Bottom of the lowest band, from local energies, in a body-centred cubic lattice with space group Im3̄m

A particle in the infinite continuum has H = −∇² + V, where

V = 5 C₁
C₁ = cos 3x cos 2y cos z + cos 3x cos y cos 2z + cyclic

Lengths are in units of a/2π and energies of (2πħ/a)²/2m, for a cube of side a. Reciprocal vectors G = (h, j, l) have integer entries with h + j + l even, and |G|² = h² + j² + l². Bound the least energy E₀, which is measured from V's mean. “+ cyclic” adds the two images, under x → y → z → x, of all the terms before it in its sum.

Bounds and percentage ranges are rounded outwards (lower limits down, upper ones up). Percentages come from the printed numbers.

Term by term V ≥ −(5×6) = −30, and subdividing the cell proves V ≥ v = −13.2. To improve on E₀ ≥ −13.2, write H = (∇ + ∇S)†·(∇ + ∇S) + ε, with S real and periodic. Here ε = V + ∇²S − |∇S|² is the local energy of exp(−S). The first term is nonnegative and annihilates exp(−S), so min ε ≤ E₀ ≤ max ε (Barta).

Build S from C₁. Each symmetrized wave C below has −∇²C = tC, so its coefficient in ∇Cᵢ·∇Cⱼ is that in CᵢCⱼ times (tᵢ + tⱼ − t)/2.

wave | t | size at most
C₁ | 14 | 6
C₂ = cos(x + y) + cos(x − y) + cyclic | 2 | 6
C₃ = cos 2x + cos 2y + cos 2z | 4 | 3
C₄ = cos 2x cos y cos z + cyclic | 6 | 3
C₅ = cos(2x + 2y) + cos(2x − 2y) + cyclic | 8 | 6
C₆ = cos 3x cos y + cos 3x cos z + cyclic | 10 | 6
C₇ = cos 4x + cos 4y + cos 4z | 16 | 3
C₈ = cos 4x cos y cos z + cyclic | 18 | 3
C₉ = cos(3x + 3y) + cos(3x − 3y) + cyclic | 18 | 6
C₁₀ = cos 4x cos 2y + cos 4x cos 2z + cyclic | 20 | 6
C₁₁ = cos 4x cos 2y cos 2z + cyclic | 24 | 3
C₁₂ = cos 5x cos y + cos 5x cos z + cyclic | 26 | 6
C₁₃ = cos 4x cos 3y cos z + cos 4x cos y cos 3z + cyclic | 26 | 6
C₁₄ = cos 5x cos 2y cos z + cos 5x cos y cos 2z + cyclic | 30 | 6
C₁₅ = cos(4x + 4y) + cos(4x − 4y) + cyclic | 32 | 6
C₁₆ = cos 6x + cos 6y + cos 6z | 36 | 3
C₁₇ = cos 4x cos 4y cos 2z + cyclic | 36 | 3
C₁₈ = cos 6x cos y cos z + cyclic | 38 | 3
C₁₉ = cos 5x cos 3y cos 2z + cos 5x cos 2y cos 3z + cyclic | 38 | 6
C₂₀ = cos 6x cos 2y + cos 6x cos 2z + cyclic | 40 | 6
C₂₁ = cos 5x cos 4y cos z + cos 5x cos y cos 4z + cyclic | 42 | 6
C₂₂ = cos 6x cos 3y cos z + cos 6x cos y cos 3z + cyclic | 46 | 6
C₂₃ = cos 4x cos 4y cos 4z | 48 | 1
C₂₄ = cos(5x + 5y) + cos(5x − 5y) + cyclic | 50 | 6
C₂₅ = cos 5x cos 4y cos 3z + cos 5x cos 3y cos 4z + cyclic | 50 | 6
C₂₆ = cos 6x cos 4y + cos 6x cos 4z + cyclic | 52 | 6
C₂₇ = cos 6x cos 3y cos 3z + cyclic | 54 | 3
C₂₈ = cos 5x cos 5y cos 2z + cyclic | 54 | 3
C₂₉ = cos 6x cos 4y cos 2z + cos 6x cos 2y cos 4z + cyclic | 56 | 6

C₁² = 3/4 + (1/4) C₂ + (1/4) C₃ + (3/4) C₄ + (1/8) C₅ + (1/4) C₆ + (1/4) C₁ + (1/4) C₇ + (1/2) C₈ + (1/8) C₉ + (3/8) C₁₀ + (1/4) C₁₁ + (1/4) C₁₂ + (1/4) C₁₃ + (1/2) C₁₄ + (1/8) C₁₅ + (1/4) C₁₆ + (1/2) C₁₇ + (1/4) C₁₈ + (1/4) C₁₉ + (1/8) C₂₀ + (1/4) C₂₁ + (1/4) C₂₂ + (3/4) C₂₃ + (1/8) C₂₄ + (1/4) C₂₅ + (1/8) C₂₆ + (1/4) C₂₇ + (1/4) C₂₈ + (1/8) C₂₉, so |∇C₁|² = 21/2 + (13/4) C₂ + 3 C₃ + (33/4) C₄ + (5/4) C₅ + (9/4) C₆ + (7/4) C₁ + (3/2) C₇ + (5/2) C₈ + (5/8) C₉ + (3/2) C₁₀ + (1/2) C₁₁ + (1/4) C₁₂ + (1/4) C₁₃ − (1/2) C₁₄ − (1/4) C₁₅ − C₁₆ − 2 C₁₇ − (5/4) C₁₈ − (5/4) C₁₉ − (3/4) C₂₀ − (7/4) C₂₁ − (9/4) C₂₂ − (15/2) C₂₃ − (11/8) C₂₄ − (11/4) C₂₅ − (3/2) C₂₆ − (13/4) C₂₇ − (13/4) C₂₈ − (7/4) C₂₉

For S = s₁C₁, ε has mean −10.5 s₁², and its terms include C₁ times 5 − 14 s₁ − 1.75 s₁².

The coefficient 5/14 would make ∇²S cancel V. Tuned for a term-by-term estimate, S = 0.18 C₁ gives
ε = −0.3402 + 2.4233 C₁ − 0.1053 C₂ − 0.0972 C₃ − 0.2673 C₄ − 0.0405 C₅ − 0.0729 C₆ − 0.0486 C₇ − 0.081 C₈ − 0.02025 C₉ − 0.0486 C₁₀ − 0.0162 C₁₁ − 0.0081 C₁₂ − 0.0081 C₁₃ + 0.0162 C₁₄ + 0.0081 C₁₅ + 0.0324 C₁₆ + 0.0648 C₁₇ + 0.0405 C₁₈ + 0.0405 C₁₉ + 0.0243 C₂₀ + 0.0567 C₂₁ + 0.0729 C₂₂ + 0.243 C₂₃ + 0.04455 C₂₄ + 0.0891 C₂₅ + 0.0486 C₂₆ + 0.1053 C₂₇ + 0.1053 C₂₈ + 0.0567 C₂₉.
The waves add up to at most 21.927 in size, so E₀ ≥ −22.27, which is no better than v.

Tuned for the true minimum, S = 0.22 C₁ gives
ε = −0.5082 + 1.8353 C₁ − 0.1573 C₂ − 0.1452 C₃ − 0.3993 C₄ − 0.0605 C₅ − 0.1089 C₆ − 0.0726 C₇ − 0.121 C₈ − 0.03025 C₉ − 0.0726 C₁₀ − 0.0242 C₁₁ − 0.0121 C₁₂ − 0.0121 C₁₃ + 0.0242 C₁₄ + 0.0121 C₁₅ + 0.0484 C₁₆ + 0.0968 C₁₇ + 0.0605 C₁₈ + 0.0605 C₁₉ + 0.0363 C₂₀ + 0.0847 C₂₁ + 0.1089 C₂₂ + 0.363 C₂₃ + 0.06655 C₂₄ + 0.1331 C₂₅ + 0.0726 C₂₆ + 0.1573 C₂₇ + 0.1573 C₂₈ + 0.0847 C₂₉.
At (0, 0, π/2), ε ≈ −4.61, and subdivision proves −5.17 ≤ ε ≤ 11.6 everywhere.

Since min ε is concave in S, it can be maximized numerically, and then proved by subdivision. The listed waves join S in order of their terms' sizes in the last ε above. The shortfall is measured from the upper end of −1.567 ≤ E₀ ≤ −1.566, which Ritz's method and a Schur complement give in 724 fully symmetric functions (the ground state is positive, so it has that symmetry).

waves in S | rounded coefficient of C₁ | E₀ ≥ | relative shortfall | time
C₁ | 0.22 | −5.17 | 230% | 0.4 s
+ C₂, C₄ | 0.24 | −3.98 | 154% | 0.4 s
+ C₆, C₂₂, C₂₅ | 0.28 | −3.29 | 110% | 0.7 s
+ C₃, C₂₁, C₂₇, C₂₈, C₂₉ | 0.29 | −2.90 | 85% | 0.8 s
+ C₅, C₇, C₈, C₉, C₁₀, C₁₁, C₁₂, C₁₃, C₁₄, C₁₅, C₁₆, C₁₇, C₁₈, C₁₉, C₂₀, C₂₃, C₂₄, C₂₆ | 0.31 | −2.04 | 30% | 1.7 s

Add one wave to C₁ and optimize again, for six of the 28 others. C₂ with a rounded coefficient of −0.086 gives E₀ ≥ −4.32 (removing 24% of the shortfall), C₄ with −0.073 gives −4.56 (17%), C₆ with −0.058 gives −3.95 (34%), C₂₁ with 0.0053 gives −5.01 (4.4%) and C₂₅ with 0.0061 gives −4.60 (16%). C₂₂ removes little or nothing.

Second-order perturbation theory gives −5²×(3/4)/14 ≈ −1.339, which is provably too high, by 14% to 15% of |E₀|.